The two lowest ³S levels of O⁶⁺, with all forces screened at κ = 0.8

Two electrons move in continuous space around a fixed nucleus of charge 8. In atomic units,
H = p₁²/2 + p₂²/2 − 8exp(−0.8r₁)/r₁ − 8exp(−0.8r₂)/r₂ + exp(−0.8r₁₂)/r₁₂.
The ³S sector has L = 0, even parity and antisymmetry in the positions of 1 and 2. Its continuum starts at E∞, the screened 1s energy of O⁷⁺. Enclose its lowest levels E₁ ≤ E₂, relative to the binding energies Bₖ = E∞ − Eₖ, taking the bound on E₃ from a homotopy.

Bounds and the final ranges are rounded outwards (lower ends down, upper ends up). Gaps and shortfalls come from the printed numbers, unless stated otherwise.

The start. Dropping exp(−0.8r₁₂)/r₁₂ leaves H(0), two electrons in −8exp(−0.8r)/r. Counting nodes in interval arithmetic gives −26.05171396 ≤ E∞ ≤ −26.05171395. Every other orbital lies above −3.2, and twice that exceeds E∞, so below E∞ one electron stays in 1s. Screening raises a level by between 0 and 6.4:
orbital | Coulomb | screened ≥ | Coulomb + 6.4
2s | −8.00000 | −3.19542 | −1.60000
3s | −3.55556 | −0.20532 | 2.84444
There is no 4s level below −0.003.
Adding E∞, the lowest ³S levels of H(0) are at least −29.24714 (1s2s), −26.25704 (1s3s) and −26.05472 (all the rest).

The homotopy. H(t) = H(0) + t exp(−0.8r₁₂)/r₁₂ increases with t, so E₃ ≥ −26.05472, which is H(0)'s bound, holds at t = 1 too, with no intermediate step.

Temple and Lehmann. Take the bound on E₃ as ρ = −26.05472. No level lies between E₂ and ρ, so (H − E₂)(H + 26.05472) ≥ 0. Any ψ with ⟨H⟩ < −26.05472 and variance σ² then gives E₂ ≥ ⟨H⟩ − σ²/(−26.05472 − ⟨H⟩). Temple's bound uses the second Rayleigh–Ritz function, and Lehmann's the function that maximizes the right-hand side, among
ψ = P(Ω) exp(−8r₁ − 1.8r₂) + P(Ω − 2) exp(−12r₁ − 12r₂) − (1 ↔ 2),
where each P(n) is any polynomial of degree n in r₁, r₂, r₁₂ (absent for n < 0). The table gives the Ritz upper bound, that function's variance, the two lower bounds, and the gap from Lehmann to Ritz.
Ω | terms | Ritz | σ² | Temple | Lehmann | gap/B₂ | seconds
1 | 4 | −24.874 | 97.9 | – | – | – | 0.05
2 | 10 | −26.092 | 0.220 | −32.0 | −28.5 | 26 | 0.07
3 | 21 | −26.114 | 1.11 | −45 | −27.5 | 15 | 0.2
4 | 38 | −26.137 | 0.0716 | −27.01 | −26.180 | 0.47 | 0.5
5 | 63 | −26.140 | 0.104 | −27.4 | −26.157 | 0.19 | 1
6 | 97 | −26.1421 | 0.0275 | −26.46 | −26.1454 | 0.036 | 3
7 | 142 | −26.1426 | 0.0135 | −26.30 | −26.1437 | 0.012 | 5
8 | 199 | −26.14277 | 0.00476 | −26.197 | −26.14308 | 0.0034 | 9
Up to Ω = 1 the Ritz value exceeds −26.05472, so no lower bound is given. Interval arithmetic certifies −26.14308 ≤ E₂ ≤ −26.14277, and the upper bound gives the scale B₂ ≈ 0.09106.

A certificate of 9 terms:
ψ = (1 − 6.33r₂ − 0.0283r₁₂ + 7.25r₂² + 0.575r₁² − 2.7r₂³ − 1.23r₁²r₂ + 0.562r₂⁴ + 0.659r₁²r₂²) exp(−8r₁ − 1.8r₂) − (1 ↔ 2)
has ⟨H⟩ ≈ −26.136 and σ² ≈ 0.0127. Subtracting 0.0127/0.08128 gives E₂ ≥ −26.30, which is 1.7 B₂ short of the upper bound. Refitting without each term in turn, with unrounded coefficients, multiplies the shortfall by 12, 13, 1.3, 12, 1.4, 7.7, 1.9, 11, 3.2. With so few terms the bound is still weaker than H(0)'s −26.25704.

What mattered for E₂. With the space at Ω = 6 restricted in one way at a time, the unrounded bounds lie this far from the unrounded Ritz value at Ω = 8, in units of B₂:
restriction | terms | Ritz above | Lehmann below
full space | 97 | 0.0068 | 0.028
without exp(−12r₁ − 12r₂) | 84 | 0.0086 | 0.035
no r₁₂ in P | 34 | 0.0080 | 0.97
even powers of r₁₂ in P | 58 | 0.0070 | 0.36
P linear in r₁₂ | 59 | 0.0068 | 0.074
P quadratic in r₁₂ | 76 | 0.0068 | 0.031

Level 1. The lower bound on E₂, rounded down, now serves as ρ = −26.15, with
ψ = P(Ω) exp(−8r₁ − 3.5r₂) + P(Ω − 2) exp(−12r₁ − 12r₂) − (1 ↔ 2).
Ω | terms | Ritz | σ² | Temple | Lehmann | gap/B₁ | seconds
0 | 1 | −25.7 | 250 | – | – | – | 0.03
1 | 4 | −28.455 | 0.364 | −28.62 | −28.505 | 0.021 | 0.04
2 | 10 | −28.471 | 0.285 | −28.60 | −28.489 | 0.0074 | 0.09
3 | 21 | −28.47388 | 0.00747 | −28.4771 | −28.47417 | 1.2e-4 | 0.3
4 | 38 | −28.473936 | 3.62e-4 | −28.47410 | −28.473987 | 2.1e-5 | 0.5
6 | 97 | −28.4739390 | 8.00e-6 | −28.4739425 | −28.4739407 | 7.0e-7 | 2
Up to Ω = 0 the Ritz value exceeds −26.15, so no lower bound is given. At Ω = 2, by the unrounded values, Lehmann gives up about 0.0094 in ⟨H⟩ to cut σ² from 0.285 to 0.0614. So −28.4739407 ≤ E₁ ≤ −28.4739390, and the upper bound gives the scale B₁ ≈ 2.422.

A certificate of 8 terms:
ψ = (1 − 4.7r₂ − 0.17r₁ − 0.1r₁₂ + 0.5r₁r₂ − 0.37r₁r₁₂ − 0.39r₂⁴ − 0.51r₁²r₂²) exp(−8r₁ − 3.5r₂) − (1 ↔ 2)
has ⟨H⟩ ≈ −28.47324 and σ² ≈ 0.01336. Subtracting 0.01336/2.32324 gives E₁ ≥ −28.4790, which is 0.0021 B₁ short of the upper bound. Refitted without each term in turn, the shortfall grows by factors of 87, 210, 1.6, 5.8, 2.2, 2.3, 3.2, 2.8.

Where the slack in E₁ is. By quadrature, each range of the larger distance holds these shares of the Ritz function's probability and variance:
max(r₁, r₂) | probability at Ω = 4 | σ² at Ω = 2 | σ² at Ω = 4
below 0.06 | < 0.1% | 3.6% | 17.8%
0.06 to 0.2 | 0.1% | 47.6% | 44.7%
0.2 to 0.9 | 56.7% | 39.1% | 21.6%
0.9 to 2 | 42.3% | 8.6% | 11.5%
above 2 | 0.9% | 1.1% | 4.4%

What follows. One unit of energy is about 27.211 eV, and the approximate values come from the lower ends. The last 2 columns show how far each lower bound falls short of the best upper one, divided by that level's scale.
k | Bₖ | ≈ Bₖ in eV | H(0) | Lehmann
1 | 2.4222250 to 2.4222268 | 65.9 | 0.32 | 7.0e-7
2 | 0.09105 to 0.09137 | 2.48 | 1.3 | 0.0034
Any third ³S level is bound by at most 0.0031.